Exactly solvable pieces for the spin-1/2 Heisenberg model on the line graph of the dice lattice, J = (1, 1/2, 1, 1/2)

Spins 1/2 sit on the infinite line graph of the dice lattice (a site on each of its bonds, with two sites joined if those bonds meet). Its 2D cell has six sites (A1 to A6), and A4(−1,1) is A4 shifted by (−1,1) cells. Each cell's 21 bonds form four symmetry classes:
class 1, J₁ = 1: A1–A4(−1,1), A1–A5(0,1), A2–A3(−1,1), A2–A6(−1,0), A3–A6(0,−1), A4–A5(1,0) (making triangles)
class 2, J₂ = 1/2: A1–A2, A1–A6, A2–A5, A3–A4, A3–A5, A4–A6 (making hexagons)
class 3, J₃ = 1: A1–A4, A1–A5, A2–A3, A2–A6, A3–A6, A4–A5 (making triangles)
class 4, J₄ = 1/2: A1–A3, A2–A4, A5–A6 (making dimers)
H = Σ J Sᵢ·Sⱼ counts each bond once, with ħ = 1. Bound the ground-state energy per site, e.

Decimal bounds are rounded outwards (lower ones down, upper ones up). Gaps and percentages come from the printed numbers.

Let cₖ be the mean of ⟨S·S⟩ over class k. The classes have 1, 1, 1 and 1/2 bonds per site, so e = c₁ + (1/2)c₂ + c₃ + (1/4)c₄. An operator inequality on a small piece, averaged over its symmetry copies, constrains c₁, c₂, c₃ and c₄ in any state. Minimizing e under such constraints gives a lower bound. A piece's sites are numbered as listed, and a sum of spins shares its letter with its quantum number.

Single bonds allow −3/4 ≤ c₁, c₂, c₃, c₄ ≤ 1/4, so e ≥ −33/16, with the optimum c = (−3/4, −3/4, −3/4, −3/4).

Stars.
(a) On the five-arm star {A1, A3, A4, A5, A5(0,1), A4(−1,1)}, K = S₂+…+S₆ and T = S₁+K give S₁·K = (1/2)T(T+1) − (1/2)K(K+1) − 3/8, with minimum −7/4 at (K, T) = (5/2, 2) (next −5/4 at (3/2, 1), then −3/4 at (1/2, 0)). Its bonds 1–5, 1–6 (class 1), 1–3, 1–4 (class 3) and 1–2 (class 4) give 2c₁ + 2c₃ + c₄ ≥ −7/4, which the last optimum's −15/4 violates.
(b) On the six-arm star {A1, A2, A4, A5, A6, A5(0,1), A4(−1,1)}, K = S₂+…+S₇ and T = S₁+K give S₁·K = (1/2)T(T+1) − (1/2)K(K+1) − 3/8, with minimum −2 at (K, T) = (3, 5/2) (next −3/2 at (2, 3/2), then −1 at (1, 1/2)). Its bonds 1–6, 1–7 (class 1), 1–2, 1–5 (class 2) and 1–3, 1–4 (class 3) give 2c₁ + 2c₂ + 2c₃ ≥ −2, which the last optimum's −9/2 violates.
By (a) and (b), e = (1/4)(2c₁ + 2c₃ + c₄) + (1/4)(2c₁ + 2c₂ + 2c₃) ≥ −7/16 − 1/2 = −15/16, now at c = (−1/2, −1/4, −1/4, −1/4).

Simplices.
(c) On the triangle {A1, A5(0,1), A4(−1,1)}, T = S₁+S₂+S₃ gives S₁·S₂ + S₁·S₃ + S₂·S₃ = (1/2)T(T+1) − 9/8, with minimum −3/4 at T = 1/2 (next 3/4 at 3/2). Its three bonds of class 1 give 3c₁ ≥ −3/4, which the last optimum's −3/2 violates.
(d) The triangle {A1, A4, A5} has the levels of (c). Its three bonds of class 3 give 3c₃ ≥ −3/4, which the last optimum's −3/4 just meets.
(e) On the 5-site simplex {A1, A3, A4, A5, A6}, T = S₁+…+S₅ gives (the sum of all pairs' products among S₁, S₂, S₃, S₄, S₅) = (1/2)T(T+1) − 15/8, with minimum −3/2 at T = 1/2 (next 0 at 3/2, then 5/2 at 5/2). Its bonds 1–5, 2–3, 2–4, 3–5 (class 2), 1–3, 1–4, 2–5, 3–4 (class 3) and 1–2, 4–5 (class 4) give 4c₂ + 4c₃ + 2c₄ ≥ −3/2, which the last optimum's −5/2 violates.
By (c), (d) and (e), e = (1/3)(3c₁) + (1/6)(3c₃) + (1/8)(4c₂ + 4c₃ + 2c₄) ≥ −1/4 − 1/8 − 3/16 = −9/16, now at c = (−1/4, 1/4, −1/4, −3/4).

Complete multipartite pieces gain nothing, as c = (−1/4, 1/4, −1/4, −3/4) still satisfies all 18 inequalities kept for these pieces, which aren't listed here.

Pieces with weighted inner bonds.
(f) On the 8-site piece {A1, A5(0,1), A4(−1,1), A2, A3, A4, A5, A6}, K = S₂+S₃, L = S₄+…+S₈, M = K+L and T = S₁+M give 6S₁·M + 2(the sum of all pairs' products among S₄, S₅, S₆, S₇, S₈) + 3S₂·S₃ = 3T(T+1) − 3M(M+1) + L(L+1) + (3/2)K(K+1) − 33/4, with minimum −39/4 at (K, L, M, T) = (0, 1/2, 1/2, 0), (0, 3/2, 3/2, 1), (1, 1/2, 3/2, 1) and (1, 3/2, 5/2, 2) (next −31/4 at (0, 5/2, 5/2, 2) and (1, 5/2, 7/2, 3)). Its three class-1, six class-2, six class-3 and three class-4 bonds, counted with their weights, give 15c₁ + 20c₂ + 20c₃ + 10c₄ ≥ −39/4, which the last optimum's −45/4 violates.
By (c), (d) and (f), e = (5/24)(3c₁) + (1/6)(3c₃) + (1/40)(15c₁ + 20c₂ + 20c₃ + 10c₄) ≥ −5/32 − 1/8 − 39/160 = −21/40, now at c = (−1/4, −2/15, −1/4, 1/6).

Trial states give upper bounds.
Point the spins in a plane, with A1 at 0°, A2 at 0°, A3 at 120°, A4 at 120°, A5 at 240°, A6 at 240° in every cell. Then c₁ = (1/4)cos 120°, c₂ = (1/12)cos 0° + (1/6)cos 120°, c₃ = (1/4)cos 120° and c₄ = (1/12)cos 0° + (1/6)cos 120°, so e ≤ −1/4 = −0.25.
Put A4, A5 and A6 down and A1, A2 and A3 up in every cell. Then 4 of 6, 4 of 6, 4 of 6 and 1 of 3 bonds are antiparallel, so c = (−1/12, −1/12, −1/12, 1/12) and e ≤ −3/16 = −0.1875.
On each antiparallel bond of class 1, 3 or 4, with i up and j down, now apply exp(−2iθ SˣᵢSʸⱼ), and write s = sin θ, u = cos θ. These gates commute, and a partner of spin S shortens a site's mean spin by u^(2S). Summing 2S over a site's partners gives m = 4 (A1, A6), 3 (A2, A4) and 2 (A3, A5). With g = uᵐ⁻¹, a gated bond's ⟨S·S⟩ is multiplied by gᵢgⱼ + s(gᵢ + gⱼ), and any other's by u^(2S) for each partner that its ends don't share:
  c₁ = (1/12)u³ − (1/12)u⁴ − (1/12)u⁵ − (1/12)su − (1/12)su² − (1/6)su³
  c₂ = −(1/24)u⁴ − (1/24)u⁸
  c₃ = (1/12)u³ − (1/12)u⁴ − (1/12)u⁵ − (1/12)su − (1/12)su² − (1/6)su³
  c₄ = −(1/12)u⁴ + (1/6)u⁶ − (1/6)su²
At s = 0.41, c ≈ (−0.15848, −0.04879, −0.15848, −0.01856) and e ≤ −0.3459.
Or isolate the two-arm stars {A5, A1, A4(−1,0)} and {A2, A3, A6(−1,0)}, repeated in every cell. Rotation-averaged ground states make all other bonds vanish. On {A5, A1, A4(−1,0)}, K = S₂+S₃ and T = S₁+K give S₁·K = (1/2)T(T+1) − (1/2)K(K+1) − 3/8, with minimum −1 at (K, T) = (1, 1/2). So e ≤ (−2 × 1)/6 = −1/3 < −0.3333.

Each row keeps the pieces above it, except in the last column. Gaps run from the exact fractions above to the −0.3459 of the gated state, relative to its magnitude.
pieces added | inequalities kept for these pieces (the strongest for each left side) | e ≥ | gap | e ≥ from these and single bonds
single bonds | 8 | −2.0625 | 496% | −2.0625
stars | 36 | −0.9375 | 171% | −0.9375
simplices | 7 | −0.5625 | 63% | −0.5625
complete multipartite pieces | 18 | −0.5625 | 63% | −1.3125
pieces with weighted inner bonds | 354 | −0.5250 | 52% | −0.5459
The last column also rests on:
  3c₂ + 4c₃ + 2c₄ ≥ −7/4, from equal weights on the triangular bipyramid {A3, A4, A5, A1, A2}
  5c₁ + 2c₃ ≥ −9/4, from weights 2 (1–2, 1–3, 1–4) and 1 (3–4) on the tailed triangle {A1, A4, A5(0,1), A4(−1,1)}
  3c₁ + 3c₃ ≥ −3/2, from weights 1 (1–2, 1–3, 1–4, 1–5, 2–3, 4–5) on the bow tie {A1, A4, A5, A5(0,1), A4(−1,1)}
  for complete multipartite pieces, e = c₁ + (1/3)c₃ + (1/12)(−c₄) + (1/6)(3c₂ + 4c₃ + 2c₄) ≥ −3/4 − 1/4 − 1/48 − 7/24 = −21/16
  for pieces with weighted inner bonds, e = (1/24)(5c₁ + 2c₃) + (5/36)(3c₁ + 3c₃) + (1/40)(15c₁ + 20c₂ + 20c₃ + 10c₄) ≥ −3/32 − 5/24 − 39/160 = −131/240
Of the inequalities kept in all rows together, 406 aren't printed above, as no bound in the table needs them.

So −0.5250 ≤ e ≤ −0.3459. The gated state leaves slack 0.2746 in (c), 0.2746 in (d) and 3.0418 in (f). Multiplied by 5/24, 1/6 and 1/40, that is 32%, 26% and 42% of the gap of 0.1791. With e ≤ −0.3459, single bonds and the lettered inequalities force −0.250 ≤ c₁ ≤ −0.033; c₂ ≥ −0.534; −0.250 ≤ c₃ ≤ 0.109.

Varying J₂ alone also uses:
  2c₂ + c₃ ≥ −3/4, from equal weights on the triangle {A1, A4, A6}
  −4c₂ + c₃ ≥ −3/4, from weights 1 (2–3) and −2 (1–2, 1–3) on the triangle {A1, A2, A6}
  5c₁ + 4c₂ + c₃ ≥ −5/2, from weights 2 (1–2, 1–3, 1–4, 1–5) and 1 (2–3, 4–5) on the bow tie {A1, A2, A6, A5(0,1), A4(−1,1)}
  15c₁ + 4c₂ + 14c₃ + 6c₄ ≥ −33/4, from weights 6 (1–2, 1–3, 1–4, 1–5, 1–6), 3 (2–3) and 2 (4–5, 4–6, 5–6) on the 6-site piece {A1, A5(0,1), A4(−1,1), A3, A4, A5}
  5c₁ + 6c₂ + 4c₃ ≥ −13/4, from weights 2 (1–2, 1–3, 1–4, 1–5, 1–6, 1–7) and 1 (2–3, 4–5, 6–7) on the three-triangle windmill {A1, A2, A5, A4, A6, A5(0,1), A4(−1,1)}
  10c₁ + 10c₂ + 10c₃ + 2c₄ ≥ −6, from weights 4 (1–2, 1–3, 1–4, 1–5, 1–6, 1–7), 2 (2–3) and 1 (4–5, 4–6, 4–7, 5–6, 5–7, 6–7) on the 7-site piece {A1, A5(0,1), A4(−1,1), A2, A4, A5, A6}
The bound is then a broken line:
J₂ | optimal c | e ≥
0 to 1/6 | (−1/4, 1/8, −1/4, −1/4) | −9/16 + (1/8)J₂
1/6 to 1/2 | (−1/4, 1/20, −1/4, −1/5) | −11/20 + (1/20)J₂
1/2 to 1 | (−1/4, −2/15, −1/4, 1/6) | −11/24 − (2/15)J₂
1 to 5/4 | (−1/4, −7/30, −3/20, 1/6) | −43/120 − (7/30)J₂
5/4 to 7/4 | (−1/5, −3/8, 0, 3/40) | −29/160 − (3/8)J₂
7/4 to 2 | (−3/20, −1/2, 1/4, −1/4) | 3/80 − (1/2)J₂